Moment hierarchy for the spin-1/2 Heisenberg model on a six-coordinated hexagonal net, J = (1, 1, 1)

Spins 1/2 sit on an infinite six-coordinated hexagonal net. Its 3D cell has six sites (A1 to A6), and A3(−1,−1,−1) is A3 shifted by (−1,−1,−1) cells. Each cell's 18 bonds form three symmetry classes:
class 1, J₁ = 1: A1–A3(−1,−1,−1), A1–A4, A2–A4(1,0,−2), A2–A6, A3–A5(0,0,−1), A5–A6(0,1,−1) (making chains)
class 2, J₂ = 1: A1–A6, A1–A6(0,0,−1), A2–A3, A2–A3(0,0,−1), A4–A5, A4–A5(0,0,1) (making chains)
class 3, J₃ = 1: A1–A2, A1–A5, A2–A5(0,0,−1), A3–A4(1,0,−1), A3–A6(1,1,0), A4–A6(0,1,0) (making chains)
H = Σ J Sᵢ·Sⱼ counts each bond once, with ħ = 1. Bound the ground-state energy per site, e.

Bounds and proved ranges are rounded outwards (lower ends down, upper ends up), and a tiny safety margin can shift even round values. Gaps and percentages come from the printed numbers.

Let c₁, c₂, c₃ be the means of ⟨S·S⟩ over each class. Then e = c₁ + c₂ + c₃. Adding angular momenta shows c₁ + c₂ + c₃ ≥ −3/4 on a triangle (A1, A2, A6). Multiplying by 1 gives e ≥ −0.7500.

Any state bounds e from above. These repeat a unit along the given cell vectors, perhaps with commuting or disjoint gates on top, so that interval arithmetic can evaluate them on the infinite lattice.
optimized unit | repeated by | e ≤
18 unentangled spins | (2,1,0) (1,2,0) (0,0,1) | −0.375 + 10⁻⁶
18 spins with 54 commuting gates exp(−iθSᶻSᶻ), one a bond, in local axes | (2,1,0) (1,2,0) (0,0,1) | −0.5049
one 12-site cluster | (1,0,0) (0,1,1) (0,0,2) | −0.4485
one 12-site cluster joined by three 4-site gates | (1,0,0) (0,1,1) (0,0,2) | −0.4939

The matrix ⟨P†Q⟩ over any list of operators is positive semidefinite in every state. A ground state averaged over symmetries keeps its energy, so entries can be equated under translations and 6 point operations, and many vanish or coincide by spin symmetries and time reversal. Optimizing over the remaining entries, or moments, is a semidefinite program, whose dual certificate is verified in interval arithmetic. The list is centred on A1, with 1 included, and reach is the sum of an operator's sites' distances from the centre, in bonds. For example, with A1, A4, A6 as sites 0 to 2, the matrix's real part, summed over components, includes
P \ Q | S₀ | S₁ | S₂ | iS₀×S₁ | iS₀×S₂
S₀ | 3/4 | c₁ | c₂ | −c₁ | −c₂
S₁ | c₁ | 3/4 | ⟨S₁·S₂⟩ | c₁ | 0
S₂ | c₂ | ⟨S₁·S₂⟩ | 3/4 | 0 | c₂
iS₀×S₁ | −c₁ | c₁ | 0 | 3/8 − (1/2)c₁ | (1/2)⟨S₁·S₂⟩
iS₀×S₂ | −c₂ | 0 | c₂ | (1/2)⟨S₁·S₂⟩ | 3/8 − (1/2)c₂

rung | operators added (how many) | moments | e ≥ | relative gap to −0.5049 | uncertified c₁, c₂, c₃ | seconds
1 | Sᵢ to reach 1 (7) | 15 | −1.1251 | 123% | −0.38, −0.38, −0.38 | <0.1
2 | Sᵢ to reach 2 (31) | 117 | −1.1251 | 123% | −0.38, −0.38, −0.37 | <0.1
3 | Sᵢ·Sⱼ on bonds to reach 2 (9) | 132 | −0.7501 | 49% | −0.30, −0.22, −0.23 | <0.1
4 | Sᵢ×Sⱼ on bonds to reach 2 (9) | 162 | −0.6957 | 38% | −0.26, −0.22, −0.22 | <0.1
5 | rank-2 SᵢSⱼ on bonds to reach 2 (9) | 162 | −0.6957 | 38% | −0.26, −0.22, −0.22 | <0.1
6 | products of spins two steps apart to reach 2 (108) | 1059 | −0.6841 | 35% | −0.25, −0.21, −0.22 | 0.6
7 | three-spin products to reach 2 (60) | 1059 | −0.6623 | 31% | −0.22, −0.22, −0.22 | 1
8 | Sᵢ·Sⱼ on bonds to reach 3 (33); Sᵢ×Sⱼ on bonds to reach 4 (55); rank-2 SᵢSⱼ on bonds to reach 3 (33); three-spin products to reach 3 (156) | 4085 | −0.6277 | 24% | −0.22, −0.21, −0.20 | 23
Rank 2 is the symmetric traceless part of the tensor product, and pairs two steps apart get all three products. Three-spin products live on connected triples, as Sᵢ(Sⱼ·Sₖ) and Sᵢ·(Sⱼ×Sₖ). The levels of a six-arm star require 2c₁ + 2c₂ + 2c₃ ≥ −2, but rungs 1 and 2 have −2.28 and −2.26. Rung 3 has −1.50.

Starting from rung 7's −0.6623, each group of operators is either dropped or extended by one shell, and the extensions' gains were used to choose rung 8:
operators | e ≥ if dropped | next reach (how many) | moments | e ≥ if extended
Sᵢ | −0.6662 | not run | – | –
Sᵢ·Sⱼ on bonds | −0.6623 | 3 (33) | 1652 | −0.6619
Sᵢ×Sⱼ on bonds | −0.6661 | 3 (33) | 2238 | −0.6451
rank-2 SᵢSⱼ on bonds | −0.6623 | 3 (33) | 2817 | −0.6623
products of spins two steps apart | −0.6655 | not run | – | –
three-spin products | −0.6841 | 3 (156) | 2817 | −0.6331
Dropping three-spin products costs most, 0.0218 or 14% of that rung's gap. Of the extensions that were run, that of three-spin products gains most, 0.0292 or 19% of that rung's gap. Adding Sᵢ·Sⱼ on bonds gained 0.375 at first, but none of that is lost by dropping them now.

Rung 8 raises the −0.7500 worked out above to −0.6277, with a separate certificate that isn't printed. So −0.6277 ≤ e ≤ −0.5049, which is 0.1299 to 0.2527 below the unentangled state's −0.375. Diagonalizing 12 sites with periods (1,0,0) (0,1,1) (0,0,2) gives an uncertified −0.5776. Minimizing and maximizing a mean under rung 7 and e ≤ −0.5049 bounds it too.
symmetry-averaged mean | rung 8, uncertified | best trial state | proved range
c₁ | −0.216 | −0.168 | −0.480 to 0.146
c₂ | −0.207 | −0.168 | −0.480 to 0.175
c₃ | −0.204 | −0.168 | −0.460 to 0.199
S·S on A1–A1(0,0,1) (2 steps) | 0.061 | not run | ≥ −0.401
S·S on A1–A2(0,0,1) (2 steps) | −0.013 | not run | −0.388 to 0.242
S·S on A1–A4(0,0,−2) (3 steps) | −0.061 | not run | no restriction
S·S on A1–A6(0,0,1) (3 steps) | −0.044 | not run | not run
S·S on A1–A2(−1,0,0) (4 steps) | 0.151 | not run | not run

At other values of J₂, rung 7 and a state with commuting gates, its repeating unit and angles chosen afresh for each row, give these bounds, beside the rung's uncertified means:
J₂ | e ≥ | e ≤ | relative gap | c₁ | c₂ | c₃ | S·S on A1–A1(0,0,1)
0.25 | −0.6518 | −0.5611 | 16% | −0.35 | 0.12 | −0.33 | −0.02
0.5 | −0.6290 | −0.5273 | 19% | −0.33 | 0.04 | −0.32 | −0.04
0.75 | −0.6297 | −0.4817 | 31% | −0.30 | −0.05 | −0.29 | 0.004
1.25 | −0.7364 | −0.5660 | 30% | −0.15 | −0.35 | −0.14 | 0.16
1.5 | −0.8317 | −0.6496 | 28% | −0.13 | −0.40 | −0.10 | 0.17
2 | −1.0442 | −0.8368 | 25% | −0.09 | −0.44 | −0.07 | 0.19